Bounds on BeLiH⁶⁺ (line with spacings R and 2R, R = 1 bohr) carried over from other molecules

Two electrons move in the continuum around fixed nuclei: Be, H and Li lie on a line in that order, with spacings R and 2R, where R = 1. In atomic units Ĥ = h₁ + h₂ + 1/r₁₂, with h = −∇²/2 − 4/r_Be − 1/r_H − 3/r_Li. Energies omit the nuclear repulsion, 4/1 + 3/2 + 12/3 = 9.5. The point group is C∞v, of whose rotations about the z axis only multiples of 45° are used to sort the states. How well do certified results for other charges and sizes bound the energy E of its lowest singlet and triplet, with no new integral?

Bounds are rounded outwards (lower ones down, upper ones up), with L/κ and its weighted sum rounded down and the cost of missing charge up. Percentages come from the printed numbers.

Let another molecule have the certified lower bound L, and fit on some of these centres when enlarged κ times. Scaling gives κT − ΣZ/r + 1/r₁₂ ≥ L/κ with its charges Z, where T is the kinetic energy. From a library of solved molecules of comparable charge and size, a linear program picks some, with weights w that use no more repulsion than Ĥ has (Σw ≤ 1), and leave a share t = 1 − Σwκ ≥ 0 of T. If charges totalling z are missing once w is rounded down, they and tT are bounded like a hydrogenic atom, which costs z²/t for singlets and 5z²/(8t) for triplets. Then E is at least Σ wL/κ less that cost. Each row names a molecule, its charges and the centres that it is put on, and κ is the first two centres' distance here over that in the molecule (rounded up if irrational). The linear program is run with molecules of up to two and then three centres, and a run is left out if it closes under a tenth of the remaining gap to the direct upper bound below.

singlets of diatomics | L | κ | Z at Be | Z at H | Z at Li | L/κ | w
BeLi⁵⁺ (4, 3) on Be, H | −16.063 | 1/2.5 = 0.4 | 4 | 3 | 0 | −40.158 | 8/45
Be₂⁶⁺ (4, 4) on Be, Li | −18.805 | 3/2.5 = 1.2 | 4 | 0 | 4 | −15.671 | 13/18
BLi⁶⁺ (5, 3) on Li, H | −24.434 | 2/2.5 = 0.8 | 0 | 3 | 5 | −30.543 | 1/45
C₂¹⁰⁺ (6, 6) on Be, H | −43.354 | 1/1.5 = 2/3 | 6 | 6 | 0 | −65.031 | 1/15
weighted sum |  | 1 | 4 | 1 | 3 | −23.4713 | 89/90

No charge is missing, so E ≥ −23.4713. From above, the library's best singlet trial function for this shape, that of BeHeH⁵⁺ (4, 1, 2) on Be, H, Li, with κ = 1, has T ≤ 13.586, 1/r₁₂ ≤ 2.179 and Σ1/r ≥ 7.340 at Be, 2.077 at H and 0.675 at Li, so E ≤ 13.586 + (2.179 − 4·7.340 − 2.077 − 3·0.675) ≤ −17.697.

triplets of diatomics | L | κ | Z at Be | Z at H | Z at Li | L/κ | w
LiHe³⁺ (3, 2) on Be, H | −8.111 | 1/2.5 = 0.4 | 3 | 2 | 0 | −20.278 | 0.025
Be₂⁶⁺ (4, 4) on Be, Li | −18.805 | 3/2.5 = 1.2 | 4 | 0 | 4 | −15.671 | 0.639
BLi⁶⁺ (5, 3) on Li, H | −19.815 | 2/2.5 = 0.8 | 0 | 3 | 5 | −24.769 | 0.088
CLi⁷⁺ (6, 3) on Be, H | −27.979 | 1/1.5 = 2/3 | 6 | 3 | 0 | −41.969 | 0.227
weighted sum |  | 7489/7500 | 3.993 | 0.995 | 2.996 | −22.2274 | 0.979

With z = 0.007 + 0.005 + 0.004 and t = 11/7500, E ≥ −22.2274 − 0.1091 = −22.3365.

triplets of up to three centres | L | κ | Z at Be | Z at H | Z at Li | L/κ | w
BHeH⁶⁺ (2, 1, 5) on Be, H, Li | −18.208 | 1/1 = 1 | 2 | 1 | 5 | −18.208 | 1/3
BHeH⁶⁺ (5, 1, 2) on Be, H, Li | −18.690 | 1/1 = 1 | 5 | 1 | 2 | −18.690 | 2/3
weighted sum |  | 1 | 4 | 1 | 3 | −18.5294 | 1

No charge is missing, so E ≥ −18.5294. From above, the library's best triplet trial function for this shape, that of LiHeH⁴⁺ (3, 1, 2) on Be, H, Li, with κ = 0.8, has T ≤ 6.387, 1/r₁₂ ≤ 0.285 and Σ1/r ≥ 3.264 at Be, 1.272 at H and 2.204 at Li, so E ≤ 6.387/0.8² + (0.285 − 4·3.264 − 1.272 − 3·2.204)/0.8 ≤ −15.839.

Solving this system directly shows the losses. In brackets is each bound's distance from the direct upper bound, relative to the ionization energy (the ion's ground energy, from a separate trial function, less this level's upper bound: −10.017 + 17.703 = 7.686 for ¹Σ⁺, −10.017 + 16.025 = 6.008 for ³Σ⁺):

spin | direct enclosure | direct, without electron repulsion | carried lower bounds | carried upper bound
singlet | [−17.7032621, −17.7031863] | −20.052 (31%) | −23.4713 (75%) | −17.697 (0.080%)
triplet | [−16.0257824, −16.0257557] | −16.383 (5.9%) | −22.3365 (105%), −18.5294 (42%) | −15.839 (3.1%)